Which orbitals give the best lower bound from a few operators: two As–O π bonds of AsO⁺ at 1.49 Å

AsO⁺, with its nuclei 1.49 Å apart along z. We keep 4 electrons in 4 localized RHF/def2-TZVP orbitals, and freeze the other 36. Filled in the mean field: 1 = πx(As–O), 2 = πy(As–O). Empty: 3 = πx*(As–O), 4 = πy*(As–O).

Let a_p and b_p remove an up and a down electron from orbital p, and E_pq = a_p†a_q + b_p†b_q. Then H = Σ h_pq E_pq + ½ Σ (pq|rs) (E_pq E_rs − δ_qr E_ps) is defined by these rounded integrals, with h_pq = h_qp and (pq|rs) = (qp|rs) = (rs|pq). Any others are set to zero. That can drop small repulsion integrals, apart from their mean field, which we add to h. With that and the rounding, this H is only a model of the active space. Energies are in millihartree.
h11 = −2517, h22 = −2517, h33 = −1688, h44 = −1688, h13 = 387, h24 = 387
(11|11) = 610, (11|22) = 556, (11|33) = 404, (11|44) = 378, (22|22) = 610, (22|33) = 378, (22|44) = 404, (33|33) = 385, (33|44) = 350, (44|44) = 385
(12|12) = 27, (13|13) = 108, (14|14) = 10, (23|23) = 10, (24|24) = 108, (34|34) = 18
(11|13) = −144, (11|24) = −126, (22|13) = −126, (22|24) = −144, (33|13) = −17, (33|24) = −21, (44|13) = −21, (44|24) = −17
(12|14) = −9, (12|23) = −9, (12|34) = 13, (13|24) = 88, (14|23) = 10, (14|34) = 2, (23|34) = 2

E₀ is the lowest energy of this finite-basis H for 4 electrons with total spin 0. ⟨H⟩ is linear in the moments γ_pq = ⟨E_pq⟩ and Γ(pq|rs) = ⟨E_pq E_rs⟩ − δ_qr γ_ps, the spin-free one- and two-electron reduced density matrices (RDMs). As H is real, we can take the state to be real, with γ_pq = γ_qp and Γ(pq|rs) = Γ(rs|pq) = Γ(qp|sr). Minimizing ⟨H⟩ over all values of the moments that meet a chosen set of necessary conditions is a semidefinite program, and gives a lower bound (the variational 2-RDM method, or bootstrap).

Our operators are the excitations E_pq, the triplet excitations M_pq = √6 b_p†a_q, the singlet pairs S_pq = b_q a_p + b_p a_q, the triplet pairs T_pq = √6 a_q a_p, the hole pairs S† and T†, and c_p = √2 a_p and c†. The square roots only clear fractions. Averaging a state over all directions of its spin leaves γ and Γ unchanged, so we always do so, for trial states too. Then γ and Γ determine the averages of our operators' products. Normal ordering gives
⟨E_pq†E_rs⟩ = δ_pr γ_qs + Γ(qp|rs)
⟨M_pq†M_rs⟩ = 3δ_pr γ_qs − Γ(qp|rs) − 2Γ(qs|rp)
⟨S_pq†S_rs⟩ = Γ(pr|qs) + Γ(ps|qr)
For holes, add 2δ_pq w_rs + 2δ_rs w_pq − δ_ps w_rq − δ_rq w_ps to each Γ(pq|rs), where w = δ − γ.

The N-representability conditions that we impose are:
- Sum rules, two for the number of electrons and one for the total spin: Σ γ_pp = 4, Σ_r Γ(pq|rr) = 3γ_pq and Σ_r Γ(pr|rq) = 0.
- Box bounds: 0 ≤ γ_pp ≤ 2, 0 ≤ Γ(pp|qq) ≤ 4, and any other γ is within ±1 and Γ within ±2.
- ⟨A†A⟩ ≥ 0 for each single operator A above.
- The square O†O has ⟨O†O⟩ ≥ 0 for every real combination O of the operators in a chosen basis, so that their moment matrix ⟨A†B⟩ is positive semidefinite. It has a block for each type of operator, and the constant 1 counts as type E. Complete blocks give the P (S, T), Q (S†, T†) and G (E, M) conditions.

This H is small enough to diagonalize, so we do that first. To make a trial state, we take the main kets of the exact lowest state, and optimize and round their amplitudes. This trial state, which we don't normalize, gives an upper bound. In its kets, pq creates the singlet pair a_p†b_q† + a_q†b_p†, and pp creates a_p†b_p†.
ψ = 200|11 22⟩ − 26|11 44⟩ − 26|22 33⟩ − 15|13 24⟩ + 8|11 24⟩ + 8|13 22⟩ + 6|13 44⟩ + 6|24 33⟩ + 4|12 34⟩ + 2|33 44⟩
Its energy is U ≈ −6734.945, and its correlation energy, counted from its first ket, is 57. The orbitals hold 1.93, 1.93, 0.07 and 0.07 electrons. By the gap we mean U minus the lower bound, and by a gain or loss a rise or fall of the lower bound. We also solve with complete blocks beforehand, and use that bound and E₀ to judge our progress and decide when to stop.

We start with these operators in the basis:
Complete blocks: S, T, T†
The bound is then −6896.2.

A complete block is the same condition in any orbitals, but a few operators are not, and nor are the box bounds. We add up to 13 operators in these orbitals, and then start again in atom-centred orbitals that span the same space. To set that budget, we made a first run in each set of orbitals, not shown here. Each could go past 13 operators while its gap was still large, but had to stop once it had 25 or more. They added 13 and 14 respectively. We took the smallest number, but at least 13. At each step we look for single operators or small groups that would rule out the current minimizer, and shortlist them, mainly by cheap estimates that use ψ. We try each candidate by solving again, and keep the one that raises the bound most per operator. Those that we show or work through are picked afterwards: the winner, and a sample that favours large gains and violations. Choices are made before rounding, and ties or very near ties are broken arbitrarily. Gains, losses and computed bounds follow from the rounded gaps, so a very small gain or loss shows as zero. Moments, matrix entries, weights and other diagnostics are each rounded from unrounded values, so they can disagree in the last digits, or show as zero when small. Numbers are computed in floating point unless they are called proved. Proved bounds are rounded outwards, and the windows between them come from the printed numbers, as do percentages. By the minimizer we mean the optimal moments, taken near their analytic centre if they aren't unique.

The dual solution is a certificate: it writes ⟨H⟩ as the bound plus nonnegative terms, such as weighted squares. A term's slack is its value in ψ, so the slacks add up to the gap and show where the bound, or ψ, falls short. In a tight certificate, an operator's square can therefore have a large weight only if the operator nearly annihilates ψ. A certificate's split into squares isn't unique, so squares that we quote in different places can come from different splits. If a square averages to −v at the minimizer, forcing it up to zero should raise the bound by about kv²/2, where k is its stiffness. A new operator often gains more than that, since it allows other squares too. One extra solve gives the stiffness of every square: 1/k = gᵀ(∇²Φ)⁻¹g, where g is the gradient of that average with respect to the independent moments, and Φ = −μ Σ log det is the interior-point solver's barrier, summed over the blocks and scalar inequalities, at the central path's point with μ = gap/200.

Step 1. The gap is 161.3. We try 22 candidates, and show 9.
Terms with most slack, taking at most one from each block: the square of S11 + S22 + 0.95 S33 + 0.95 S44 + … with weight 10 has 57; the square of T34 + 0.36 T12 − 0.13 T14 + 0.13 T23 with weight 44 has 21.
(a) The minimizer has Γ(12|32) = −0.26 (0.00 in ψ; coefficient −18 in ⟨H⟩, counting every term with this moment), γ22 = 1.78 (1.93 in ψ), γ33 = 0.22, Γ(11|22) = 3.45, Γ(12|21) = −1.78, Γ(22|33) = 0.08 and Γ(23|32) = −0.04. For O = M12 − 0.8 M23,
⟨O†O⟩ = [3γ22 − 2Γ(11|22) − Γ(12|21)] + 0.64[3γ33 − 2Γ(22|33) − Γ(23|32)] + 4.8Γ(12|32) = 0.22 + 0.35 − 1.25 = −0.68, against 0.18 in ψ.
Adding M12 and M23 would give the enlarged matrix the lowest eigenvalue −0.42, whose eigenvector's square has stiffness 34, which suggests a gain of 3.0. They gain 5.1.
(b) The minimizer has Γ(12|12) = −1.78 (0.00 in ψ; coefficient 27 in ⟨H⟩) and γ11 = 1.78. For O = M12 − M21,
⟨O†O⟩ = [3γ22 − 2Γ(11|22) − Γ(12|21)] + [3γ11 − 2Γ(11|22) − Γ(12|21)] + 6Γ(12|12) = 0.22 + 0.22 − 10.68 = −10.24, against 0.3 in ψ.
Adding M12 and M21 would give eigenvalue −5.1 and stiffness 14, so we expect 182, except that a gain can't exceed the gap. They gain 27.7.
Gains from other candidates: E12 and E21 → 26.0; E12 and E23 → 3.3; E14 and E21 → 3.3; E34 and E43 → 5.7; M14 and M21 → 5.1; S11† and S22† → 25.2; S11† and S24† → 6.5.
We keep M12 and M21. Since M12 puts an electron into the nearly full πx(As–O), it nearly annihilates ψ, and its square averages to only 0.14 there. The new certificate has M12 in the square of M12 − M21, with weight 2.7, and its cross terms with M12 supply 16 of the coefficient 27 of Γ(12|12) in ⟨H⟩.

Step 2. The gap is 133.6. We try 22 candidates, and show 11.
Slack in each block or other part of the certificate, leaving out any that rounds to zero: M 1, S 65, T 34, T† 34.
(a) The minimizer has Γ(13|24) = −1.13 (−0.31 in ψ; coefficient 176 in ⟨H⟩). For A = E13, B = E24, C = E31 and D = E42,
⟨A†A⟩ = γ33 + Γ(13|31) = 0.31
⟨A†B⟩ = Γ(13|42) = 0.09, ⟨B†B⟩ = γ44 + Γ(24|42) = 0.31
⟨A†C⟩ = Γ(13|13) = −0.61, ⟨B†C⟩ = Γ(13|24) = −1.13, ⟨C†C⟩ = γ11 + Γ(13|31) = 1.81
⟨A†D⟩ = Γ(13|24) = −1.13, ⟨B†D⟩ = Γ(24|24) = −0.61, ⟨C†D⟩ = Γ(13|42) = 0.09, ⟨D†D⟩ = γ22 + Γ(24|42) = 1.81
So O = A + B + 0.7C + 0.7D has ⟨O†O⟩ = −2.2, against 0.85 in ψ.
Adding E13, E24, E31 and E42 would give eigenvalue −0.75 and stiffness 230, so we expect 65. They gain 69.8.
(b) The minimizer has γ11 = 1.748 (1.93 in ψ), Γ(11|13) = 0.32 (0.05 in ψ; coefficient −288 in ⟨H⟩), Γ(11|11) = 1.745, Γ(11|33) = 0.06 and Γ(13|31) = 0.06. For O = M11 + 0.2 M31,
⟨O†O⟩ = [3γ11 − 3Γ(11|11)] + 0.04[3γ11 − 2Γ(11|33) − Γ(13|31)] − 1.2Γ(11|13) = 0.009 + 0.203 − 0.384 = −0.172, against 0.26 in ψ.
Adding M11 and M31 would give eigenvalue −0.17 and stiffness 22, so we expect 0.3. They gain 0.0.
(c) The minimizer has Γ(13|24) = −1.13 (−0.31 in ψ; coefficient 176 in ⟨H⟩), γ22 = 1.75, γ33 = 0.25 and Γ(24|42) = 0.06. For O = E13 + 0.5 E42,
⟨O†O⟩ = [γ33 + Γ(13|31)] + 0.25[γ22 + Γ(24|42)] + Γ(13|24) = 0.31 + 0.45 − 1.13 = −0.37, against 0.28 in ψ.
Adding E13 and E42 would give eigenvalue −0.30 and stiffness 270, so we expect 12. They gain 14.6.
Gains from other candidates: E12, E21, E32 and E41 → 0.0; E13, E31 and E42 → 29.4; E24 and E31 → 14.6; M11 and M13 → 0.0; M11, M13, M22 and M24 → 0.0; M32 → 0.2; M41 → 0.2; S11†, S22†, S24† and S33† → 1.1.
We keep E13, E24, E31 and E42.

Step 3. The gap is 63.8. We try 22 candidates, and show 7.
add | lowest eigenvector of the enlarged matrix | eigenvalue −v | eigenvector's square in ψ | k | kv²/2 | gain
E11 | 0.6 E13 + 0.6 E24 + 0.4 E42 − 0.4 E11 + … | −0.57 | 0.54 | 120 | 19 | 22.4
E22 | 0.6 E24 + 0.6 E13 + 0.4 E31 − 0.4 E22 + … | −0.57 | 0.54 | 120 | 19 | 22.4
E33 | 0.6 E24 + 0.5 E13 + 0.5 E33 + 0.3 E42 + … | −0.14 | 0.12 | 1400 | 14 | 20.3
E44 | 0.6 E13 + 0.5 E24 + 0.5 E44 + 0.3 E31 + … | −0.14 | 0.12 | 1400 | 14 | 20.3
M22, M24 | 0.7 M22 + 0.7 M24 | −0.30 | 0.047 | 14 | 0.6 | 0.0
M32 | 0.8 M12 − 0.6 M21 + 0.2 M32 | −0.12 | 0.24 | 47 | 0.3 | 0.5
S11†, S13†, S22† | 0.7 S11† − 0.5 S13† + 0.5 S22† | −0.25 | 0.042 | 48 | 1.5 | 1.7
We keep E11, which counts the electrons in πx(As–O).

Step 4. The gap is 41.4. We try 22 candidates, and show 8.
Terms with most slack: the square of S24 + 0.56 S13 − 0.43 S22 − 0.34 S33 + … with weight 18 has 16; the square of E13 + 0.94 E24 + 0.45 E42 + 0.4 E31 + … with weight 70 has 13.
add | eigenvector | −v | in ψ | k | kv²/2 | gain
E33 | 0.6 E24 + 0.5 E13 + 0.5 E33 + 0.3 E42 + … | −0.10 | 0.058 | 1600 | 8.0 | 14.2
E44 | 0.6 E13 + 0.6 E24 + 0.5 E44 + 0.3 E42 + … | −0.11 | 0.058 | 2000 | 12 | 16.6
M14 | 0.7 M21 + 0.6 M14 − 0.4 M12 | −0.67 | 0.13 | 24 | 5.4 | 4.9
M23 | 0.7 M23 + 0.7 M12 − 0.03 M21 | −0.81 | 0.10 | 20 | 6.6 | 3.0
M32 | 0.8 M21 − 0.6 M12 + 0.09 M32 | −0.028 | 0.20 | 120 | <0.1 | 0.1
M34 | 0.7 M21 − 0.6 M12 + 0.4 M34 | −0.049 | 0.19 | 99 | 0.1 | 0.3
S11†, S22†, S24† | 0.7 S24† − 0.5 S11† − 0.5 S22† | −0.66 | 0.042 | 82 | 18 | 10.4
S12†, S23† | 0.8 S12† − 0.6 S23† | −0.12 | 0.016 | 46 | 0.3 | 0.1
We keep E44, which counts the electrons in πy*(As–O).

Step 5. The gap is 24.81. We try 22 candidates.
Terms with most slack: the square of S24 + 0.85 S13 − 0.56 S44 − 0.42 S22 + … with weight 15 has 12; the square of E24 + 0.79 E13 + 0.73 E44 + 0.32 E31 + … with weight 116 has 5.
As a check, we then solve for each operator not yet in block E, with these gains: the constant → 0.90; E12 → 0.00; E14 → 0.00; E21 → 0.00; E22 → 1.82; E23 → 0.00; E32 → 0.00; E33 → 6.27; E34 → 0.00; E41 → 0.00; E43 → 0.00.
And for each not yet in block M: M11 → 0.00; M13 → 0.00; M14 → 5.12; M22 → 0.00; M23 → 4.04; M24 → 0.00; M31 → 0.00; M32 → 0.32; M33 → 0.00; M34 → 0.21; M41 → 0.63; M42 → 0.00; M43 → 0.10; M44 → 0.00.
The best of these is also the best of our candidates. We keep E33, which counts the electrons in πx*(As–O).

Step 6. The gap is 18.54. We try 22 candidates, and show 6.
add | eigenvector | −v | in ψ | k | kv²/2 | gain
E12, E14 | 0.8 E14 + 0.6 E12 | −0.14 | 0.012 | 320 | 3.1 | 2.87
E12, E23 | 0.8 E23 − 0.7 E12 | −0.27 | 0.032 | 180 | 6.6 | 3.61
E22 | 0.6 E24 − 0.5 E22 + 0.4 E11 + 0.3 E13 + … | −0.23 | 0.041 | 71 | 1.9 | 2.61
M14 | 0.7 M14 + 0.6 M21 − 0.4 M12 | −0.73 | 0.13 | 31 | 8.3 | 6.15
M23 | 0.7 M23 + 0.7 M12 + … | −0.77 | 0.10 | 29 | 8.6 | 3.35
S11†, S22†, S24† | 0.7 S24† − 0.6 S11† − 0.5 S22† | −0.58 | 0.042 | 89 | 15 | 8.37
We keep M14, which moves an electron from πy*(As–O) to πx(As–O) and flips its spin. Since M14 takes an electron from the nearly empty πy*(As–O), it nearly annihilates ψ, and its square averages to only 0.061 there. The new certificate has M14 in the square of M12 − 0.83 M14 − 0.58 M21, with weight 6.8.

In tables, O combines the new operators, and perhaps some already in the basis, so that its square has a negative average at the minimizer.

Steps 7 to 9, showing only what we keep:
step | gap | add | O | ⟨O†O⟩ | in ψ | gain
7 | 12.39 | M23 | M23 + 0.9 M12 | −1.0 | 0.17 | 3.79
8 | 8.60 | M34 | M12 + 0.9 M34 − 0.8 M21 − 0.7 M14 | −0.28 | 0.16 | 2.08
9 | 6.52 | 1 | E24 + 0.7 E33 + 0.4 E11 + 0.2 E42 + 0.14 E31 − 0.9 | −0.035 | 0.019 | 1.14

With 13 operators added, the bound is −6740.33 and the gap is 5.38.

The sum-of-squares certificate for the conditions that we chose, rounded to rational numbers and verified in exact arithmetic, proves E₀ ≥ −6740.33. These are some of its main squares:
weight | operator | slack
138 | E13 + 0.8 E24 + 0.49 E44 + 0.44 E33 + … | 1.4
59 | S44 + 0.44 S24 + 0.14 S22 + 0.08 S33 + … | 0.5
48 | E24 + 0.41 E33 + 0.19 E44 − 0.24 + … | 0.2
To see why S44 and S22 go together, note that S44|11 44⟩ = S22|11 22⟩. These kets have amplitudes −26 and 200 in ψ, so they cancel in S44 + 0.13 S22. Its square averages to 0.0094 in ψ, against 0.070 for S44 alone.

With the trial state, we have proved −6740.33 ≤ E₀ ≤ −6734.94, a window of 5.39, or 9.5% of ψ's correlation energy. Our earlier diagonalization gave E₀ ≈ −6735.17, so the lower bound is off by 5.16 and the upper by 0.23.

Now take atom-centred orbitals. In terms of the first set of orbitals χ, they are:
1 = px(As) ≈ 0.46χ1 + 0.89χ3
2 = px(O) ≈ 0.89χ1 − 0.46χ3
3 = py(As) ≈ 0.46χ2 + 0.89χ4
4 = py(O) ≈ 0.89χ2 − 0.46χ4
The integrals are rounded afresh, so E₀ may change a little:
h11 = −1549, h22 = −2657, h33 = −1549, h44 = −2657, h12 = −117, h34 = −117
(11|11) = 402, (11|22) = 303, (11|33) = 356, (11|44) = 295, (22|22) = 794, (22|33) = 295, (22|44) = 715, (33|33) = 402, (33|44) = 303, (44|44) = 794
(12|12) = 7, (13|13) = 23, (24|24) = 39, (34|34) = 7
(11|12) = 7, (11|34) = 6, (22|12) = −8, (22|34) = −6, (33|12) = 6, (33|34) = 7, (44|12) = −6, (44|34) = −8
(12|34) = 5, (13|24) = 4

As before, we first diagonalize H, solve with complete blocks, and make a trial state:
ψ = 100|22 44⟩ + 90|12 44⟩ + 90|22 34⟩ + 43|12 34⟩ + 32|11 44⟩ + 32|22 33⟩ + 8|11 34⟩ + 8|12 33⟩ + 4|13 24⟩
Its energy is U ≈ −6737.728, and its correlation energy, counted from the determinant of its most occupied natural orbitals, is 58. The orbitals hold 0.49, 1.51, 0.49 and 1.51 electrons.

With the same starting basis, the bound is −6897.9.

Step 1. The gap is 160.2. We try 22 candidates, and show 10.
Slack by part: S 97, T 31, T† 32.
Terms with most slack: the square of S22 + S44 + 0.49 S11 + 0.49 S33 + … with weight 17 has 57; the square of T13 + 0.82 T24 − 0.46 T14 − 0.46 T23 with weight 25 has 21.
The off-diagonal moments that lower the minimizer's energy most, relative to ψ, are Γ(24|24) = −0.64 (0.00 in ψ; coefficient 39 in ⟨H⟩) and Γ(13|24) = −0.68 (0.00 in ψ; coefficient 8 in ⟨H⟩).
add | eigenvector | −v | in ψ | k | kv²/2 | gain
E11, E33, E43, E44 | 0.6 E44 − 0.6 E11 − 0.4 E43 − 0.3 E33 | −0.56 | 0.13 | 570 | 89 | 70.3
E14, E24, E32, E42 | 0.5 E14 + 0.5 E32 + 0.5 E24 + 0.5 E42 | −1.3 | 0.17 | 160 | 135 | 26.8
E23, E24, E41 | 0.7 E41 + 0.6 E23 + 0.3 E24 | −0.80 | 0.19 | 170 | 54 | 21.1
M14, M24, M32, M42 | 0.5 M14 − 0.5 M32 + 0.5 M24 − 0.5 M42 | −3.9 | 0.42 | 39 | 297 | 27.7
M23, M24, M41 | 0.7 M41 − 0.6 M23 − 0.3 M24 | −2.4 | 0.46 | 57 | 164 | 22.2
M23, M41 | 0.7 M23 − 0.7 M41 | −2.0 | 0.19 | 66 | 132 | 21.6
S12†, S22†, S34†, S44† | 0.6 S22† + 0.6 S44† + 0.4 S12† + 0.4 S34† | −2.2 | 0.08 | 77 | 186 | 29.0
S12†, S22†, S44† | 0.7 S44† + 0.6 S22† + 0.4 S12† | −1.6 | 0.08 | 76 | 97 | 28.5
S22†, S34†, S44† | 0.7 S22† + 0.6 S44† + 0.4 S34† | −1.6 | 0.08 | 76 | 97 | 28.5
S22†, S44† | 0.7 S22† + 0.7 S44† | −1.2 | 0.09 | 110 | 79 | 27.9
We keep E11, E33, E43 and E44. The operator E44 − 1.8 E43 takes an electron from the antibonding combination of py(O) and py(As), φ4 − 1.8φ3 (where φ_p is orbital p), which holds only 0.07 electrons. So its square averages to only 0.46 in ψ, against 2.6 for E44 alone. The new certificate has E44 in the square of E11 − 0.9 E44 + 0.82 E43 + 0.37 E33, with weight 78, and its cross terms with E44 supply −116 of the coefficient −234 of γ34 in ⟨H⟩.

Step 2. The gap is 89.9. We try 22 candidates, and show 8.
Slack by part: single operators 9, E 10, S 59, T 6, T† 6.
Terms with most slack: the square of S22 + 0.73 S44 − 0.18 S12 + 0.11 S34 + … with weight 15 has 47; the square of E11 − 0.9 E44 + 0.82 E43 + 0.37 E33 with weight 78 has 10.
Off the diagonal, the energy is lowered most by Γ(24|24) = −0.95 (0.00 in ψ; coefficient 39 in ⟨H⟩), γ12 = 0.84 (0.78 in ψ; coefficient −234 in ⟨H⟩) and Γ(13|24) = −0.45 (0.00 in ψ; coefficient 8 in ⟨H⟩).
add | eigenvector | −v | in ψ | k | kv²/2 | gain
E14, E24, E42 | 0.6 E42 + 0.6 E24 + 0.5 E14 | −1.0 | 0.21 | 240 | 120 | 33.0
E24, E41 | 0.8 E41 + 0.6 E24 | −0.55 | 0.20 | 360 | 54 | 20.4
E24, E42 | 0.7 E42 + 0.7 E24 | −0.46 | 0.40 | 260 | 28 | 14.5
M14, M24, M42 | 0.6 M42 − 0.6 M24 − 0.5 M14 | −2.8 | 0.64 | 26 | 102 | 27.8
M24, M32, M42 | 0.6 M42 − 0.6 M24 + 0.4 M32 | −2.5 | 0.60 | 23 | 72 | 28.1
M24, M41 | 0.8 M41 − 0.6 M24 | −1.4 | 0.59 | 60 | 59 | 17.5
S22†, S34†, S44† | 0.7 S22† + 0.6 S44† + 0.3 S34† | −2.1 | 0.07 | 78 | 172 | 39.8
S22†, S44† | 0.7 S22† + 0.7 S44† | −1.8 | 0.09 | 94 | 152 | 36.0
We keep S22† and S44†. The new certificate has S22† in the square of S22† + 0.21 S44†, with weight 51.

Step 3. The gap is 53.9. We try 22 candidates, and show 8.
Slack by part: single operators 5, E 13, S 18, S† 5, T 6, T† 7.
Terms with most slack: the square of E11 − 0.9 E44 + 0.72 E43 + 0.38 E33 with weight 83 has 13; the square of S12 − 0.97 S22 + 0.1 S44 + 0.1 S11 + … with weight 21 has 8.
(a) The minimizer has γ11 = 0.621 (0.49 in ψ), γ33 = 0.573 (0.49 in ψ), γ34 = 0.746, Γ(11|11) = 0.05, Γ(11|33) = 0.110, Γ(11|34) = 0.34, Γ(33|33) = 0.05, Γ(33|34) = 0.15 and Γ(34|43) = 0.48. For O = E33 + 0.8 E11 + 0.6 E43 − 1.5,
⟨O†O⟩ = [γ33 + Γ(33|33)] + 0.64[γ11 + Γ(11|11)] + 0.36[γ33 + Γ(34|43)] + 2.25 + 1.6Γ(11|33) + 1.2Γ(33|34) − 3γ33 + 0.96Γ(11|34) − 2.4γ11 − 1.8γ34 = 3.68 (diagonal) − 3.87 (cross terms) = −0.19, against 0.11 in ψ.
Adding the constant would give eigenvalue −0.054 and stiffness 4500, so we expect 6.6. It gains 12.7.
(b) The minimizer has Γ(23|24) = −0.42 (0.00 in ψ; coefficient 0 in ⟨H⟩), Γ(22|22) = 0.76 (1.06 in ψ), γ22 = 1.38, γ44 = 1.43 and Γ(33|44) = 0.51. For O = S22† + 0.6 S34†,
⟨O†O⟩ = [4 − 4γ22 + 2Γ(22|22)] + 0.36[2 − γ33 − γ44 + Γ(33|44) + Γ(34|43)] + 2.4Γ(23|24) = 0.00 + 0.36 − 1.01 = −0.65, against 0.41 in ψ.
Adding S34† would give eigenvalue −0.55 and stiffness 68, so we expect 10. It gains 3.8.
Gains from other candidates: E12 → 7.3; E23 and E41 → 3.5; E34 → 7.4; M23 and M41 → 3.2; M23 and M42 → 2.4; S12†, S33† and S34† → 7.5.
We keep the constant.

Step 4. The gap is 41.2. We try 22 candidates, and show 9.
(a) The minimizer has Γ(11|44) = 0.99 (0.85 in ψ), Γ(12|44) = 1.36 (1.24 in ψ; coefficient −12 in ⟨H⟩), γ11 = 0.57, γ44 = 1.46, Γ(11|11) = 0.03, Γ(11|12) = 0.14, Γ(12|21) = 0.56 and Γ(44|44) = 0.99. For O = E11 + 0.8 E21 − 0.8 E44,
⟨O†O⟩ = [γ11 + Γ(11|11)] + 0.64[γ11 + Γ(12|21)] + 0.64[γ44 + Γ(44|44)] + 1.6Γ(11|12) − 1.6Γ(11|44) − 1.28Γ(12|44) = 0.60 + 0.72 + 1.57 + 0.22 − 1.58 − 1.74 = −0.21, against 0.067 in ψ.
Adding E21 would give eigenvalue −0.13 and stiffness 590, so we expect 5.0. It gains 23.5.
(b) The minimizer has Γ(13|24) = −0.39 (0.00 in ψ; coefficient 8 in ⟨H⟩) and Γ(14|23) = −0.39 (0.00 in ψ; coefficient 0 in ⟨H⟩). For A = M23, B = M41 and C = M31,
⟨A†A⟩ = 3γ33 − 2Γ(22|33) − Γ(23|32) = 0.32
⟨A†B⟩ = −2Γ(13|24) − Γ(14|23) = 1.17, ⟨B†B⟩ = 3γ11 − 2Γ(11|44) − Γ(14|41) = 0.26
⟨A†C⟩ = −3Γ(13|23) = 0.44, ⟨B†C⟩ = −2Γ(11|34) − Γ(13|41) = −0.47, ⟨C†C⟩ = 3γ11 − 2Γ(11|33) − Γ(13|31) = 1.55
So O = A − B − 0.3C has ⟨O†O⟩ = −2.2, against 0.21 in ψ.
Adding M23, M31 and M41 would give eigenvalue −1.0 and stiffness 20, so we expect 10. They gain 3.2.
(c) The minimizer has Γ(23|24) = −0.49 (0.00 in ψ; coefficient 0 in ⟨H⟩), γ22 = 1.44, γ33 = 0.53, Γ(22|22) = 0.96, Γ(33|44) = 0.52 and Γ(34|43) = 0.52. For O = S22† + 0.6 S34†,
⟨O†O⟩ = [4 − 4γ22 + 2Γ(22|22)] + 0.36[2 − γ33 − γ44 + Γ(33|44) + Γ(34|43)] + 2.4Γ(23|24) = 0.16 + 0.38 − 1.18 = −0.64, against 0.41 in ψ.
Adding S34† would give eigenvalue −0.61 and stiffness 60, so we expect 11. It gains 4.9.
Gains from other candidates: E34 → 8.3; M23, M32 and M41 → 3.2; M23 and M41 → 2.8; M23 and M42 → 1.9; S12† → 0.9; S12†, S33† and S34† → 5.6.
We keep E21, which moves an electron from px(As) to px(O). The new certificate has E21 in the square of E11 + 0.99 E33 + 0.49 E21 − 1.84 + …, with weight 140.

Step 5. The gap is 17.73. We try 22 candidates, and show 8.
Terms with most slack: the square of E11 + E33 + 0.49 E21 − 1.85 + … with weight 141 has 8.8; the square of S11 + S33 + 0.56 S12 + 0.56 S34 + … with weight 4.7 has 2.6.
add | eigenvector | −v | in ψ | k | kv²/2 | gain
E12 | 0.7 E11 + 0.3 E33 − 0.2 E12 − 0.4 + … | −0.016 | 0.011 | 15000 | 1.9 | 6.38
E14, E23, E41 | 0.7 E23 + 0.7 E41 + 0.2 E14 | −0.37 | 0.064 | 120 | 8.2 | 3.34
E34 | 0.6 E11 − 0.4 E44 + 0.4 E33 − 0.2 E34 + … | −0.025 | 0.016 | 1500 | 0.47 | 6.38
M23, M41 | 0.7 M23 − 0.7 M41 | −1.0 | 0.19 | 27 | 14 | 3.17
S12† | 0.7 S44† + 0.5 S12† + 0.5 S22† | −0.41 | 0.15 | 55 | 4.6 | 2.82
S12†, S34† | 0.5 S22† + 0.5 S44† + 0.5 S12† + 0.5 S34† | −1.0 | 0.19 | 19 | 10 | 4.77
S33†, S34† | 0.7 S22† + 0.6 S34† + 0.3 S33† + 0.2 S44† | −0.64 | 0.068 | 32 | 6.6 | 2.95
S34† | 0.7 S22† + 0.5 S34† + 0.5 S44† | −0.41 | 0.15 | 55 | 4.6 | 2.82
We keep E12, which moves an electron from px(O) to px(As). The operator E12 − 1.8 E11 takes an electron from the antibonding combination of px(O) and px(As), φ2 − 1.8φ1, which holds only 0.07 electrons. So its square averages to only 0.38 in ψ, against 2.0 for E12 alone. The new certificate has E12 in the square of E11 + 0.74 E33 − 0.17 E12 − 1.31 + …, with weight 240.

Steps 6 to 8, showing only what we keep:
step | gap | add | O | ⟨O†O⟩ | in ψ | gain
6 | 11.35 | E34 | E11 + 0.7 E21 − 0.69 E44 + 0.31 E33 − 0.28 E34 | −0.0094 | 0.032 | 2.70
7 | 8.65 | S12† | S44† + 0.5 S12† | −0.26 | 0.31 | 2.45
8 | 6.20 | S34† | S22† + 0.7 S44† + 0.6 S34† | −0.44 | 0.23 | 1.65

With 12 operators added, the bound is −6742.28 and the gap is 4.55. We stop here, after trying one more step and undoing it, because its best candidate, S11†, would gain only 0.00.

The sum-of-squares certificate for the conditions that we chose, rounded to rational numbers and verified in exact arithmetic, proves E₀ ≥ −6742.29. These are some of its main squares:
weight | operator | slack
210 | E11 + 0.99 E33 + 0.41 E21 − 1.45 + … | 1.57
14 | T14 − T23 | 0.16
14 | T14† − T23† | 0.16
Note that T14|12 44⟩ = T23|22 34⟩. These kets have amplitudes 90 and 90 in ψ, so they cancel in T14 − T23. Its square averages to 0.011 in ψ, against 1.2 for T14 alone.

With the trial state, we have proved −6742.29 ≤ E₀ ≤ −6737.72, a window of 4.57, or 7.9% of ψ's correlation energy. Our earlier diagonalization gave E₀ ≈ −6737.92, so the lower bound is off by 4.37 and the upper by 0.20.

Each set of orbitals has its own trial state, and complete blocks would leave them gaps of 1.739 and 1.728. So to compare them, we give how far each gap is above that:
operators added, at most | localized orbitals | atom-centred orbitals
0 | 159.6 | 158.5
3 | 131.9 | 158.5
5 | 131.9 | 88.2
8 | 23.07 | 16.00
10 | 10.65 | 6.92
13 | 3.64 | 2.82
The search in atom-centred orbitals stopped at 12 operators, so its column can't improve beyond that.